Certifying the spin gap of a C₉H₉ cation with one hexagon in the Hubbard model

The neutral parent is C₉H₉, with the SMILES [CH2]C1=CC=CC(=C)C1=C. Its nine carbons, numbered in that order, have one π orbital each, and the nine bonds are 1–2–…–7, 8–9, 2–8 and 6–8. The Hamiltonian is H = −t Σ hᵢⱼ + U Σ nᵢ↑nᵢ↓, where hᵢⱼ = Σσ (c†ᵢσ cⱼσ + h.c.) hops along a bond. Here t = 1 and U = 1.5, so energies are in units of t.

For eight π electrons in this finite lattice model, E(S) is the lowest energy with total spin S. Which spin lies lowest, and by how much?

Bounds are rounded outwards (lower ones down, upper ones up). Gaps and percentages come from the rounded numbers.

The Hückel levels are ±2.264, ±1.414, ±1.279, ±0.488 and 0, so eight free electrons close a shell below a gap of 0.488. Atom by atom, the frontier orbitals are (0.45, 0.22, −0.06, −0.25, −0.06, 0.22, 0.45, −0.28, −0.58) at −0.488 and (0.50, 0, −0.50, 0, 0.50, 0, −0.50, 0, 0) at 0. The table has the first four of the five possible spins.

S | multiplets | free electrons | E(S) ≤ (Lanczos vector)
0 | 5,292 | −10.89 | −8.578
1 | 7,560 | −10.40 | −8.271
2 | 2,700 | −8.64 | −6.998
3 | 315 | −5.94 | −4.984

The trial states suggest Δ = E(1) − E(0) ≈ 0.307, but a positive lower bound on Δ needs a lower bound on E(1) above −8.578. We minimize ⟨H⟩ over moments for which ⟨A†B⟩ is a positive semidefinite matrix, and verify the dual solution in interval arithmetic. The sector enters as ⟨A†Z⟩ = 0 for Z = Σnᵢ − 8 and the total Sᶻ − S and S⁺, which annihilate a multiplet's top state. Moments are averaged over the symmetry (1↔7, 2↔6, 3↔5). Rung 0 draws A and B from 1, cᵢσ, nᵢ, nᵢ↑nᵢ↓, cᵢ↑cᵢ↓ and the spins Sᵢ, and each later rung adds a family, all together with adjoints, spin-rotated images and i ↔ j.

rung | added | moments | seconds | E(0) ≥ | E(1) ≥ | Δ ≥ | Δ ≤
0 | – | 156 and 282 | 0.4 | −10.892 | −10.404 | −1.826 | 2.621
1 | nᵢ↓cᵢ↑ on the 9 atoms | 216 and 402 | 0.5 | −8.903 | −8.541 | 0.037 | 0.632
2 | Sᶻᵢcⱼ↑ + S⁻ᵢcⱼ↓ on the 9 bonds | 415 and 817 | 1.9 | −8.734 | −8.391 | 0.187 | 0.463
3 | Sᶻᵢcₖ↑ + S⁻ᵢcₖ↓ on the 12 pairs i, k two bonds apart | 850 and 1796 | 11 | −8.663 | −8.361 | 0.217 | 0.392
4 | c†ᵢσ cⱼσ′ and cᵢσ cⱼσ′ on the 9 bonds | 1032 and 2273 | 20 | −8.661 | −8.356 | 0.222 | 0.390
5 | nᵢcⱼ↑ on the 9 bonds | 1435 and 3111 | 46 | −8.650 | −8.338 | 0.240 | 0.379
6 | c†ⱼ↓cᵢ↑cᵢ↓ on the 9 bonds | 1929 and 4122 | 82 | −8.631 | −8.313 | 0.265 | 0.360

Rung 1 is the first to prove Δ > 0, and the last bracket is 31% as wide as the expected gap. For the other spins, rung 1 without the condition on S⁺ gives E(S) ≥ −7.329 for all S ≥ 2. So the ground state is a singlet, and these bounds put every other spin at least 0.265 higher. The differences of each rung's two lower bounds, 0.362, 0.343, 0.302, 0.305, 0.312 and 0.318 from rung 1 on, are only estimates. At rung 3, a rotation-invariant mixture with only ⟨S²⟩ ≥ 2 has 850 moments and gives E(1) ≥ −8.663, a loss of 0.302. Keeping Sᶻ = 1 but dropping the condition on S⁺ gives −8.361, with no loss at these digits.

Some uncertified moments at rung 6, beside the symmetry-averaged trial states', are:

moment | S = 0, optimum | S = 0, trial | S = 1, optimum | S = 1, trial
⟨Sᶻ₁⟩ | 0.000 | 0.000 | 0.260 | 0.267
⟨Sᶻ₂⟩ | 0.000 | 0.000 | 0.0005 | −0.006
⟨Sᶻ₃⟩ | 0.000 | 0.000 | 0.135 | 0.140
⟨Sᶻ₄⟩ | 0.000 | 0.000 | 0.012 | 0.003
⟨Sᶻ₈⟩ | 0.000 | 0.000 | 0.009 | 0.007
⟨Sᶻ₉⟩ | 0.000 | 0.000 | 0.189 | 0.188
⟨h₁₂⟩ | 1.367 | 1.400 | 1.181 | 1.190
⟨h₂₃⟩ | 1.025 | 1.015 | 1.062 | 1.067
⟨h₂₈⟩ | 0.794 | 0.764 | 0.884 | 0.874
⟨h₃₄⟩ | 1.286 | 1.292 | 1.241 | 1.252
⟨h₈₉⟩ | 1.523 | 1.566 | 1.305 | 1.319
electrons per orbital at −1.279 | 1.958 | 1.961 | 1.942 | 1.956
electrons per orbital at −0.488 | 1.786 | 1.873 | 1.018 | 0.993
electrons per orbital at 0.000 | 0.166 | 0.073 | 0.962 | 0.991
electrons per orbital at 0.488 | 0.083 | 0.083 | 0.081 | 0.046

For other values of U the first rungs give these lower bounds on Δ.

U | E(0) ≤ | E(1) ≤ | difference | rung 1 | rung 2 | rung 3 | rung 4
1 | −9.262 | −8.910 | 0.352 | 0.219 | 0.292 | 0.308 | 0.310
2 | −7.973 | −7.701 | 0.272 | −0.147 | 0.084 | 0.128 | 0.134
4 | −6.200 | −6.022 | 0.178 | −0.763 | −0.263 | −0.185 | −0.168
8 | −4.503 | −4.419 | 0.084 | −1.300 | −0.578 | −0.464 | −0.434
16 | −3.397 | −3.370 | 0.027 | −1.519 | −0.707 | −0.560 | −0.534